Relaxation rate of a facilitated spin chain

In equilibrium the sites of an infinite chain independently hold 0 or 1, with probabilities 1/4 and 3/4. Site i is redrawn at rate 1 if at least one of the sets {i − 2, i + 1}, {i − 1, i + 2} and {i + 1, i + 2} holds only 1's, and is frozen otherwise. Bound the generator's gap Δ.

All bounds are rounded outwards (lower ones down, upper ones up). The percentage width comes from the printed bounds, as does the percentage after “at least”, which is rounded down.

Minus the generator is H = Σhᵢ, where hᵢ = g(1 − average over site i), and the rate g depends on the context, which is written with a dot for that site. A site with 11 on its right is always mobile, so that string can spread to free any site, and only constants are invariant.

On 2 free sites (in parentheses) between fixed ones, the nonzero blocks of H are
00(00,01,10,11)11 (and 1 more with this spectrum): [[3,−3,0,0], [−1,4,0,−3], [0,0,3,−3], [0,−1,−1,2]]/4, eigenvalues 0, 1/2, 1, 3/2
00(01,11)10 (and 5 more with this spectrum): [[3,−3], [−1,1]]/4, eigenvalues 0, 1
01(00,01,10,11)10 (and 3 more with this spectrum): [[6,−3,−3,0], [−1,4,0,−3], [−1,0,4,−3], [0,−1,−1,2]]/4, eigenvalues 0, 1 (×2), 2
10(01,10,11)01 (and 1 more with this spectrum): [[3,0,−3], [0,3,−3], [−1,−1,2]]/4, eigenvalues 0, 3/4, 5/4

On 3 free sites, the slowest blocks of H are
00(000,001,010,011,100,101,110,111)11: [[3,−3,0,0,0,0,0,0], [−1,4,0,−3,0,0,0,0], [0,0,3,−3,0,0,0,0], [0,−1,−1,5,0,0,0,−3], [0,0,0,0,6,−3,−3,0], [0,0,0,0,−1,4,0,−3], [0,0,0,0,−1,0,4,−3], [0,0,0,−1,0,−1,−1,3]]/4, characteristic polynomial x(x − 1)²(256x⁵ − 1536x⁴ + 3392x³ − 3360x² + 1449x − 216), eigenvalues 0, 0.323, 0.566, 1 (×2), 1.23, …
10(000,001,010,011,100,101,110,111)11: [[3,−3,0,0,0,0,0,0], [−1,4,0,−3,0,0,0,0], [0,0,6,−3,0,0,−3,0], [0,−1,−1,5,0,0,0,−3], [0,0,0,0,6,−3,−3,0], [0,0,0,0,−1,4,0,−3], [0,0,−1,0,−1,0,5,−3], [0,0,0,−1,0,−1,−1,3]]/4, characteristic polynomial x(x − 1)(2x − 3)(128x⁵ − 832x⁴ + 2008x³ − 2216x² + 1098x − 189), eigenvalues 0, 0.363, 0.812, 1, 1.18, …

Upper bounds. A test function Σₓe^(ikx)uₓ gives Δ ≤ f/S, its Dirichlet form over its variance, per site. Below, [w] is 1 where the string w occurs and 0 elsewhere. For u = [000000] at k = 0, f sums probability × rate × |change|² over one direction of each move that contributes: 00000(1→0)11 27/65536 × 1/4 × 1. S is the Fourier sum of the covariances at all distances, and both come from unrounded values. The best few distinct bounds from each length of string, with k the best multiple of π/2 or π/3 for each u:
u | mean | covariance at distance 0, 1, … | k | S | f | Δ ≤
[0] | 1/4 | 3/16 | 0 | 3/16 | 81/512 | 27/32
[00] | 1/16 | 15/256, 3/256 | 0 | 21/256 | 243/4096 | 81/112
[10] | 3/16 | 39/256, −9/256 | π | 57/256 | 837/4096 | 279/304
[000] | 1/64 | 63/4096, 15/4096, 3/4096 | 0 | 99/4096 | 27/4096 | 3/11
[010] | 3/64 | 183/4096, −9/4096, 27/4096 | π | 255/4096 | 27/512 | 72/85
[0000] | 1/256 | 255/65536, 63/65536, 15/65536, 3/65536 | 0 | 417/65536 | 27/16384 | 36/139
[00000] | 1/1024 | 0.000976, 0.000243, 0.0000601, 0.0000143, … | 0 | 1695/1048576 | 27/65536 | 144/565
[000000] | 1/4096 | 0.000244, 0.0000610, 0.0000152, 3.76×10⁻⁶, … | 0 | 6813/16777216 | 27/262144 | 192/757
Optimizing u on 2, 3, 7, 9 sites (2, 4, 64, 256 parameters, 0.2 s) gives Δ ≤ 0.704, 0.265, 0.157, 0.143 at k = 0.

Lower bounds. Let εₘ be the least nonzero level of m consecutive terms with the worst fixed boundary. Terms more than 2 apart commute, so their products are ≥ 0, and ‖h‖ ≤ 1. Squaring the block and adding its translates, as Knabe did, then gives Δ ≥ (mεₘ − 2²)/(m − 2), which no length below makes positive. More flexibly, a semidefinite program makes Σᵢⱼhᵢhⱼ/(m − |i − j|) − γΣhᵢ/m + Y⊗1 − 1⊗Y ≥ 0 on the block, where Y acts on the excited states of m − 1 terms, within each class of strings that they connect. Over all translates Y cancels and only distant products are missing, so H² ≥ γH and Δ ≥ γ.
m | largest matrix | εₘ ≥ | that boundary | unknowns in Y | γ | seconds
3 | 8 | 0.3232 | 00…11 | 48 | fails (≈ −0.021) | 0.03
4 | 16 | 0.2422 | 00…11 | 242 | 0.0199 | 0.1
5 | 32 | 0.2042 | 00…11 | 1084 | 0.102 | 0.6
6 | 64 | 0.1806 | 00…11 | 4598 | 0.107 | 18
7 | 128 | 0.1657 | 00…11 | – | not run | 0.07
8 | 256 | 0.1553 | 00…11 | – | not run | 0.3

What mattered at m = 5. Each version of that inequality is limited by a worst block state (uncertified), whose products at distance 0, 1, … add up to about the best γ, in units of its energy. With Y = 0 it has 25, 25, 30, 9, 11% of its energy on successive terms, whereas Y forces equal shares.
version | % of its energy in the leading contexts | products by distance | γ
Y = 0 | 00·11: 66, 01·11: 24, 01·01: 5, 11·11: 3, the rest: 2 | 1.000, −0.391, −0.751, 0.015, 0.008 | none
no products beyond distance 2 | 00·11: 58, 01·11: 19, 01·01: 9, 11·11: 5, the rest: 9 | 1.0000, −0.3200, −0.6566 | 0.0234
full | 00·11: 74, 01·11: 14, 01·01: 7, 11·11: 2, the rest: 3 | 1.000, −0.435, −0.491, 0.014, 0.014 | 0.102

So 0.107 ≤ Δ ≤ 0.143, a width of 25% of the upper bound. The level ε₈ exceeds Δ by at least 8.6%.